Certified bond orders and spin correlations of a C₁₂H₈ hydrocarbon with two squares and one hexagon in the Pariser–Parr–Pople model

The molecule is C₁₂H₈, with the SMILES C=C1C=C2C=C3C(=C)C=C3C=C12. Its 12 carbons, numbered in that order, have one π orbital each, and the 14 bonds are 1–2–…–8, 9–10–11–12, 2–12, 4–12, 6–10 and 7–9. The Hamiltonian is H = −Σ tᵢⱼhᵢⱼ + U Σ nᵢ↑nᵢ↓ + Σ Vᵢⱼ(nᵢ − 1)(nⱼ − 1), where hᵢⱼ = Σσ (c†ᵢσ cⱼσ + h.c.) hops along a bond. The hopping tᵢⱼ is 2.6 eV on 1–2, 3–4, 5–6, 7–8, 9–10 and 11–12, and 2.2 eV on the other bonds, with U = 11.26 eV. The geometry is idealized as flat, with bonds of 1.4 Å, regular rings and radial bonds from the rings. The last sum has each pair of atoms once. At r Å apart, Vᵢⱼ is Ohno's form U/√(1 + (Ur/14.4)²) rounded to 0.01 eV, which at the shortest distances gives 7.59 eV at 1.40 Å, 6.11 eV at 1.98 Å and 5.25 eV at 2.425 Å.

Consider the lowest state of this finite lattice model with 12 π electrons and total spin S = Sᶻ = 0, or the equal mixture if there are several. We bound its expectation values of 11 local operators X, such as h₁₂, n₁↑n₁↓ and S₁·S₂. A bond's order is ⟨hᵢⱼ⟩/2.

Bounds are rounded outwards (lower ones down, upper ones up, after a tiny safety margin that can shift even round values). Ratios and percentages come from the printed numbers.

The Hückel levels are ±5.952, ±4.995, ±2.984, ±2.643, ±1.497 and ±0.880 eV, so 12 free electrons close a shell below a gap of 1.760 eV. Atom by atom, the frontier orbitals are (0.22, 0.08, −0.51, −0.24, 0.23, 0.28, 0.08, 0.22, −0.51, −0.24, 0.23, 0.28) at −0.880 eV and (0.22, −0.08, −0.51, 0.24, 0.23, −0.28, 0.08, −0.22, 0.51, −0.24, −0.23, 0.28) at 0.880 eV. A Lanczos vector of spin 0 over 853,776 determinants shows that the lowest singlet has ⟨H⟩ ≤ −27.3854 eV, against −25.4342 eV for the best determinant found, a correlation energy of 1.9512 eV. So that singlet's ⟨X⟩ lies between the least and greatest values over all moments that obey its ceiling on ⟨H⟩, make ⟨A†B⟩ a positive semidefinite matrix, and have ⟨A†Z⟩ = 0 for Z = Σnᵢ − 12 and the total Sᶻ and S⁺. They are also invariant under spin rotations, particle–hole conjugation and the symmetry (1↔8, 2↔7, 3↔9, 4↔10, 5↔11, 6↔12). A and B run over 1, cᵢσ, nᵢ, nᵢ↑nᵢ↓, cᵢ↑cᵢ↓ and the spins Sᵢ and the families below, together with adjoints, spin-rotated images and i ↔ j.

level | added | moments | ⟨H⟩ ≥ | room under the ceiling | room/correlation energy | seconds for all X
1 | nᵢ↓cᵢ↑ on the 12 atoms | 222 | −32.3877 | 5.0023 | 256% | 3.0
2 | c†ᵢσ cⱼσ′ and cᵢσ cⱼσ′ on the 14 bonds | 547 | −29.7521 | 2.3667 | 121% | 12
3 | Sᶻᵢcⱼ↑ + S⁻ᵢcⱼ↓ on the 14 bonds; nᵢcⱼ↑ on the 14 bonds; c†ⱼ↓cᵢ↑cᵢ↓ on the 14 bonds | 1609 | −28.2494 | 0.8640 | 44% | 100
4 | stationarity conditions, ⟨[H, A†B]⟩ = 0, true of any eigenstate, for A and B of the form cᵢ↑ or nᵢ↓cᵢ↑ | 1675 | −28.2494 | 0.8640 | 44% | 120

Each end of each interval on ⟨X⟩ has its own verified certificate.

X | free electrons | level 1 | level 2 | level 3 | level 4 | symmetry-averaged trial state
h₁₂ | 1.756 | [0.17, 2.01] | [0.65, 1.97] | [1.131, 1.916] | [1.131, 1.916] | 1.718
h₂₃ | 0.732 | [−0.73, 1.89] | [−0.09, 1.56] | [0.155, 1.244] | [0.155, 1.244] | 0.606
h₂,₁₂ | 0.585 | [−0.76, 1.76] | [−0.17, 1.39] | [0.072, 1.063] | [0.072, 1.063] | 0.493
h₃₄ | 1.462 | [−0.43, 2.00] | [0.32, 1.88] | [0.713, 1.780] | [0.713, 1.780] | 1.478
h₄₅ | 0.874 | [−0.50, 1.87] | [0.03, 1.63] | [0.320, 1.357] | [0.320, 1.357] | 0.747
h₁₂ − h₂,₁₂ | 1.171 | [−1.23, 2.44] | [−0.42, 1.94] | [0.238, 1.711] | [0.238, 1.711] | 1.225
n₁↑n₁↓ | 0.250 | [0.00, 0.44] | [0.02, 0.34] | [0.065, 0.263] | [0.065, 0.263] | 0.162
n₄↑n₄↓ | 0.250 | [0.02, 0.47] | [0.05, 0.40] | [0.110, 0.305] | [0.110, 0.305] | 0.195
S₁·S₂ | −0.289 | [−0.72, 0.72] | [−0.64, −0.01] | [−0.550, −0.205] | [−0.550, −0.205] | −0.421
S₂·S₁₂ | −0.032 | [−0.67, 0.67] | [−0.46, 0.25] | [−0.246, 0.087] | [−0.246, 0.087] | −0.036
S₃·S₁₂ | 0.000 | [−0.70, 0.70] | [−0.44, 0.49] | [−0.301, 0.349] | [−0.301, 0.349] | 0.040

Level 3 proves that bond 1–2 has a higher order than 2–12. No level proves that the interaction lowers ⟨n₁↑n₁↓⟩, that the interaction lowers ⟨S₁·S₂⟩, that the spins on atoms 3 and 12 are ferromagnetically correlated or that the interaction lowers ⟨n₄↑n₄↓⟩, as in the trial state. Subtracting level 4's intervals of h₁₂ and h₂,₁₂ would give [0.068, 1.844], 1.21 times as wide as bounding the difference itself. Stationarity narrows no interval at these digits.

A worse trial state raises the ceiling. At level 3 the interval for h₂,₁₂ then grows like this:

ceiling raised by | room | interval | width/√room
0 | 0.8640 | [0.072, 1.063] | 1.1
0.9 | 1.7640 | [−0.161, 1.269] | 1.1
3 | 3.8640 | [−0.540, 1.572] | 1.1
10 | 10.8640 | [−1.269, 1.974] | 0.98

From the first row to the third, the width goes as the room to the power 0.51, near the ½ expected if the least energy at fixed ⟨X⟩ is quadratic in ⟨X⟩.